Quantum Max Cut on a graph with 8 vertices and 11 edges

On 8 qubits, hᵢⱼ = (1 − SWAPᵢⱼ)/2 projects on a singlet. Bound the top eigenvalue λ of Σ hᵢⱼ over the 11 edges 1–2, 1–7, 2–3, 2–4, 3–4, 4–5, 4–7, 5–6, 6–7, 6–8, 7–8.

Bounds are rounded outwards (lower ones down, upper ones up). Percentages come from the printed bounds, and the share of λ that the matching achieves is rounded down.

Any state's score bounds λ from below. A maximum cut, {1,3,4,6,8} | {2,5,7}, misses 3–4, 6–8, and scores 9/2 as a product state. Singlets on the matching 1–7, 2–3, 4–5, 6–8 leave 1/4 on the other edges, and score 4 + 7/4 = 5.75.

From above, a star of d edges has Σh ≤ (d+1)/2, so the positive parts of 2⟨h⟩ − 1 form a fractional matching. Its dual, yᵢ + yⱼ ≥ 1 with y = 1/2 on every vertex, gives λ ≤ (11 + 4)/2 = 7.5.

Squares of Hermitian operators are nonnegative, and expand by h² = h and {hᵢⱼ, hᵢₖ} = (hᵢⱼ + hᵢₖ − hⱼₖ)/2. Images are under (1 5)(2 6)(3 8)(4 7).
  (7 − 5h₁₂ − 4h₁₇)² = 49 − 35h₁₂ − 30h₁₇ − 10h₂₇, weight 6, 2 images
  (4 − 3h₁₂ − 2h₂₃ − h₂₄)² = 16 − 10.5h₁₂ − 8h₂₃ − 4.5h₂₄ − 3h₁₃ − 1.5h₁₄ − h₃₄, weight 9, 2 images
  (8 − 4h₁₇ − 5h₄₇ − h₆₇ − 2h₇₈)² = 64 − 32h₁₇ − 37.5h₄₇ − 9.5h₆₇ − 18h₇₈ − 10h₁₄ − 2h₁₆ − 4h₁₈ − 2.5h₄₆ − 5h₄₈ − h₆₈, weight 4, 2 images
  (3 − 2(h₂₃ + h₂₄ + h₃₄))² = 9 − 6(h₂₃ + h₂₄ + h₃₄), weight 38, 2 images
The weighted sum is ≥ 0, with constant 2×6×49 + 2×9×16 + 2×4×64 + 2×38×9 = 2072. Dropping non-edges, each coefficient of −h should reach 307:
  1–2, 5–6: 6×35 + 9×10.5 = 304.5, short by 2.5 each
  1–7, 4–5: 6×30 + 4×32 = 308
  2–3, 6–8: 9×8 + 4×1 + 38×6 = 304, short by 3 each
  2–4, 6–7: 9×4.5 + 4×9.5 + 38×6 = 306.5, short by 0.5 each
  3–4, 7–8: 9×1 + 4×18 + 38×6 = 309
  4–7: 2×4×37.5 = 300, short by 7
Since h ≤ 1, λ ≤ (2072 + 19)/307 < 6.8111.

Diagonalization certifies 6.17221 ≤ λ ≤ 6.17222. Measured from the lower end, the stars are 22% off and these squares 10%. At level k of a hierarchy, a semidefinite program finds the best sum of squares of degree-k polynomials in Paulis or swaps:
  Pauli level 1 (16 moments): λ ≤ 8.5944, 39% off
  swap level 1 (130 moments): λ ≤ 6.3399, 2.7% off
  Pauli level 2 (130 moments): λ ≤ 6.2416, 1.1% off
  swap level 1 plus products of two edges (291 moments, 0.2 s): λ ≤ 6.17222, <0.001% off

Uncertified ⟨h⟩ at swap level 1 (in brackets, the top eigenstate), for one edge of each symmetry class: 0.75 (0.82) on 1–2, 0.66 (0.57) on 1–7, 0.53 (0.38) on 2–3, 0.47 (0.52) on 2–4, 0.44 (0.46) on 3–4, 0.63 (0.67) on 4–7. The relaxation puts 4.037 on the 10 pairs within {1,2,3,4,7}, where a total spin ≥ 1/2 allows (5 − 1)(5 + 3)/8 = 4. That constraint with its symmetry images gives 6.3341, closing 3% of the gap.

Total spin 4 scores 0. For each lower total spin S, the top eigenvalue, and its bound from swap level 1 with ⟨hS²⟩ = S(S+1)⟨h⟩ imposed:
  S = 3, irrep [7,1], dimension 8 − 1 = 7: x/2 ≈ 2.962, where x⁴ − 12x³ + 46x² − 64x + 28 = 0; bound 2.962
  S = 2, irrep [6,2], dimension 28 − 8 = 20: 4.860; bound 4.967
  S = 1, irrep [5,3], dimension 56 − 28 = 28: 6.110; bound 6.212
  S = 0, irrep [4,4], dimension 70 − 56 = 14: 6.172; bound 6.252
Only S = 0 and 1 have bounds reaching λ.

By the printed squares alone, the matching achieves 5.75/6.8111 ≥ 84.4% of λ.